Proving the ground-state spin of a seven-site cluster with 14 bonds as a hopping varies

The seven sites have one orbital each, and the 14 bonds are 1–2–3–4–5, 6–7, 1–4, 1–5, 1–6, 1–7, 2–4, 2–5, 2–6, 2–7 and 3–6. The Hamiltonian is H = −t Σ hᵢⱼ + U Σ nᵢ↑nᵢ↓ + V Σ (nᵢ − 1)(nⱼ − 1), where hᵢⱼ = Σσ (c†ᵢσ cⱼσ + h.c.) hops along a bond. Here t = 1, U = 4 and V = 1.5 on the bonds, so energies are in units of t.

Let H(λ) be this Hamiltonian with the hopping on 1–4 multiplied by λ. E(S) is the finite model's lowest energy with eight electrons and total spin S. Which spin is lowest at each point of 0.4 ≤ λ ≤ 2?

Lower bounds are rounded down, intervals where the spin is proved are rounded inwards, and those that contain a crossing outwards. Percentages come from the printed intervals.

Values on a grid prove nothing in between, but each E is a minimum of functions linear in λ, and so is concave. It therefore lies above the chord through any two lower bounds, between their points, and below the straight line ⟨H(λ)⟩ of any one trial state, whose slope is that state's hopping energy on the scaled bonds per unit λ. The lower bounds below come from verified Cholesky factorizations (the numbers of multiplets are 490 for S = 0 and 588 for S = 1; 1.8 s in all), and the lines from the lowest state at each point, rounded upwards.

λ | E(0) ≥ | line above E(0) | E(1) ≥ | line above E(1) | other spins ≥
0.4 | −3.3138 | −3.5142 + 0.5012λ | −3.0715 | −2.9741 − 0.2432λ | −1.5934
0.7 | −3.1984 | −3.3587 + 0.2292λ | −3.1793 | −2.8542 − 0.4642λ | −1.6785
0.73 | −3.1923 | −3.3195 + 0.1744λ | −3.1935 | −2.8401 − 0.484λ | −1.6912
0.8 | −3.1867 | −3.1537 − 0.041λ | −3.2290 | −2.8049 − 0.53λ | −1.7242
1 | −3.2739 | −2.6047 − 0.669λ | −3.3482 | −2.6861 − 0.662λ | −1.8476
1.35 | −3.6040 | −1.8708 − 1.2837λ | −3.6205 | −2.4148 − 0.893λ | −2.1666
1.4 | −3.6700 | −1.7747 − 1.3537λ | −3.6660 | −2.3708 − 0.925λ | −2.2211
2 | −4.5903 | −1.3145 − 1.6378λ | −4.3260 | −1.8128 − 1.2565λ | −2.9888

The lines above E(0) from λ = 1.4 and 2 meet at λ ≈ 1.61985, at a height of −3.9675. The nearest rival chord, under E(1), is at −3.9078 there and clears both ends too, so S = 0 on that whole interval. Between λ = 1.4 and 1.35, the chord under E(1) minus the line −1.7747 − 1.3537λ above E(0) goes from 0.00388 to −0.018305, which gives S = 0 from 1.4 down to 1.3913. Between λ = 1.35 and 1.4, the chord under E(0) minus the line −2.4148 − 0.893λ above E(1) goes from 0.01635 to −0.0050, which gives S = 1 from 1.35 up to 1.388. The points were chosen one at a time, each near the middle of a long stretch that was still open. Using every interval's chords and the lines from its two ends, they decide this much:

point added | proved | share of the range left open
0.4 and 2 | S = 0 on (0.4, 0.58) and (1.7, 2) | 70%
1 | S = 0 on (0.4, 0.65) and (1.6, 2); S = 1 on (0.9, 1.11) | 46%
1.4 | S = 0 on (0.4, 0.65) and (1.4, 2); S = 1 on (0.9, 1.33) | 20%
0.8 | S = 0 on (0.4, 0.679) and (1.394, 2); S = 1 on (0.751, 1.335) | 8.2%
0.7 | S = 0 on (0.4, 0.726) and (1.394, 2); S = 1 on (0.734, 1.335) | 4.2%
1.35 | S = 0 on (0.4, 0.7261) and (1.3913, 2); S = 1 on (0.7332, 1.3893) | 0.57%
0.73 | S = 0 on (0.4, 0.7279) and (1.3913, 2); S = 1 on (0.7284, 1.3893) | 0.16%

The singlet and the triplet cross somewhere in 0.7279 ≤ λ ≤ 0.7284. At λ = 0.73 their lines' slopes are 0.1744 and −0.484, so raising λ favours the triplet. The triplet and the singlet cross somewhere in 1.3893 ≤ λ ≤ 1.3913. At λ = 1.4 their lines' slopes are −0.925 and −1.3537, so raising λ favours the singlet.